Building a superpotential for a sum of two powers, one function at a time

In the continuum in three dimensions, H = −∇² + V(r) (ħ = 1, mass ½), with V(r) = r² − 4/√r. Bound the lowest level E with ℓ = 0 and with ℓ = 1 by factorizing H. Errors are relative to the kinetic energy.

Bounds are rounded outwards (lower ones down, upper ones up). Errors come from the printed numbers, unless stated otherwise.

For ℓ = 0 and any φ(r), let A = d/dr − 1/r + φ. On reduced radial functions H = A†A + L, where L = V + φ′ + 2φ/r − φ², so E ≥ inf L (Barta), as A†A ≥ 0. If the solution of Au = 0 has a finite norm and energy, it gives the upper bound ⟨L⟩. Maximizing inf L is a convex problem. Of 34 candidate terms, each step adds the one that does best and can be rounded and proved in interval arithmetic, with near ties going to the shorter formula. A few of the others, picked by rank, are compared with it, using unrounded and uncertified optima. The tables give each step's bounds, L at a few radii, and the time to round and prove the lower bound. Errors are measured from the middle of the node count's interval.

1. Alone, √(0.2 + r) leaves an error of 14%. Using √r instead would make it 1.1 times as large, and using a constant instead would make it 3.2 times as large. With φ = 1.3√(0.2 + r), L = −4/√r − 0.338 − 1.69r + r² + 2.6√(0.2 + r)/r + 0.65/√(0.2 + r) ≥ −1.63, tightest at r ≈ 0.82. Here u = r exp(−13(0.2 + r)^(3/2)/15).
2. Adding r removes 88% of the error. That gain would be 78% as large with e^(−0.5r), 71% with r/(0.25 + r²) and under 1% with 1/r. With φ = 0.94√(0.2 + r) + 0.47r, L = −4/√r + 1.23328 − 0.8836r + 0.7791r² + 1.88√(0.2 + r)/r − 0.8836r√(0.2 + r) + 0.47/√(0.2 + r) ≥ −1.361, tightest at r ≈ 1.2. Here u = r exp(−0.235r² − 47(0.2 + r)^(3/2)/75).
3. Adding r/√(0.04 + r²) removes 64% of the error. That gain would be 77% as large with r e^(−0.25r²), 23% with a constant and under 1% with 1/r. With φ = 0.54√(0.2 + r) + 0.655r + 0.2535r/√(0.04 + r²), φ′ = 0.27/√(0.2 + r) + 0.655 + 1.2675/(1 + 25r²)^(3/2) and L ≥ −1.337, tightest at r ≈ 0.081, 0.44 and 1.2.

A validated node count gives −1.323532 < E < −1.323531, with a kinetic energy near 2.19.
step | lower | error | upper | error | L(0.1) | L(0.49) | L(0.88) | L(1.4) | L(2) | time
1 | −1.63 | 14% | −1.284 | 1.8% | 2.28 | −1.45 | −1.62 | −1.26 | −0.18 | 10 ms
2 | −1.361 | 1.7% | −1.32293 | 0.027% | −0.390 | −1.334 | −1.341 | −1.352 | −1.156 | 20 ms
3 | −1.337 | 0.62% | −1.32332 | 0.0097% | −1.317 | −1.335 | −1.331 | −1.331 | −1.212 | 60 ms

Refitting without one term multiplies the final unrounded error by ∞ (√(0.2 + r)), 7.5 (r) and 2.8 (r/√(0.04 + r²)). At step 3 the dual optimum (uncertified), the lowest-energy distribution that these terms can't rule out, puts probabilities 0.0120, 0.3291 and 0.6589 at r ≈ 0.08329, 0.4231 and 1.224. Its ⟨r⟩ ≈ 0.947 and ⟨V⟩ ≈ −3.53 compare with the true 0.931 and −3.52.

For ℓ = 1, L = V + φ′ + 4φ/r − φ².

1. Alone, √r leaves an error of 12%. Using √(0.5 + r) instead would make it 1.5 times as large, and using a constant instead would make it 2.8 times as large. With φ = 1.4√r, L = 2.3/√r − 1.96r + r² ≥ 1.15, tightest at r ≈ 1.3. Here u = r² exp(−14r^(3/2)/15).
2. Adding r e^(−r) removes 91% of the error. That gain would be 93% as large with r/(1 + r²). With φ = 1.87√r − 1.486r e^(−r), L = 4.415/√r − 3.4969r + r² − 7.43e^(−r) + 1.486r e^(−r) + 5.55764r^(3/2) e^(−r) − 2.208196r²e^(−2r) ≥ 1.472, tightest at r ≈ 0.87 and 1.7. Here u = r² exp(−187r^(3/2)/150 − 1.486e^(−r) − 1.486r e^(−r)).
3. Adding r removes 35% of the error. That gain would be 87% as large with r e^(−4r²). With φ = 1.2√r − 0.69r e^(−r) + 0.368r, L = 1.4/√r + 1.84 − 1.44r − 0.8832r^(3/2) + 0.864576r² − 3.45e^(−r) + 0.69r e^(−r) + 1.656r^(3/2) e^(−r) + 0.50784r²e^(−r) − 0.4761r²e^(−2r) ≥ 1.483, tightest at r ≈ 1.7.

A validated node count gives 1.503524 < E < 1.503525, with a kinetic energy near 2.99.
step | lower | error | upper | error | L(0.4) | L(0.89) | L(1.3) | L(1.9) | L(3) | time
1 | 1.15 | 12% | 1.551 | 1.6% | 3.01 | 1.49 | 1.16 | 1.55 | 4.45 | 7 ms
2 | 1.472 | 1.1% | 1.50451 | 0.033% | 1.944 | 1.473 | 1.486 | 1.479 | 2.299 | 0.2 s
3 | 1.483 | 0.69% | 1.50399 | 0.016% | 1.566 | 1.494 | 1.495 | 1.492 | 2.097 | 30 ms

At step 3 the dual optimum (uncertified), the lowest-energy distribution that these terms can't rule out, puts probabilities 0.27 and 0.73 at r ≈ 0.663 and 1.65. Its ⟨r⟩ ≈ 1.38 and ⟨V⟩ ≈ −1.49 compare with the true 1.37 and −1.49.

These factorizations alone put the excitation energy between 2.806 and 2.841.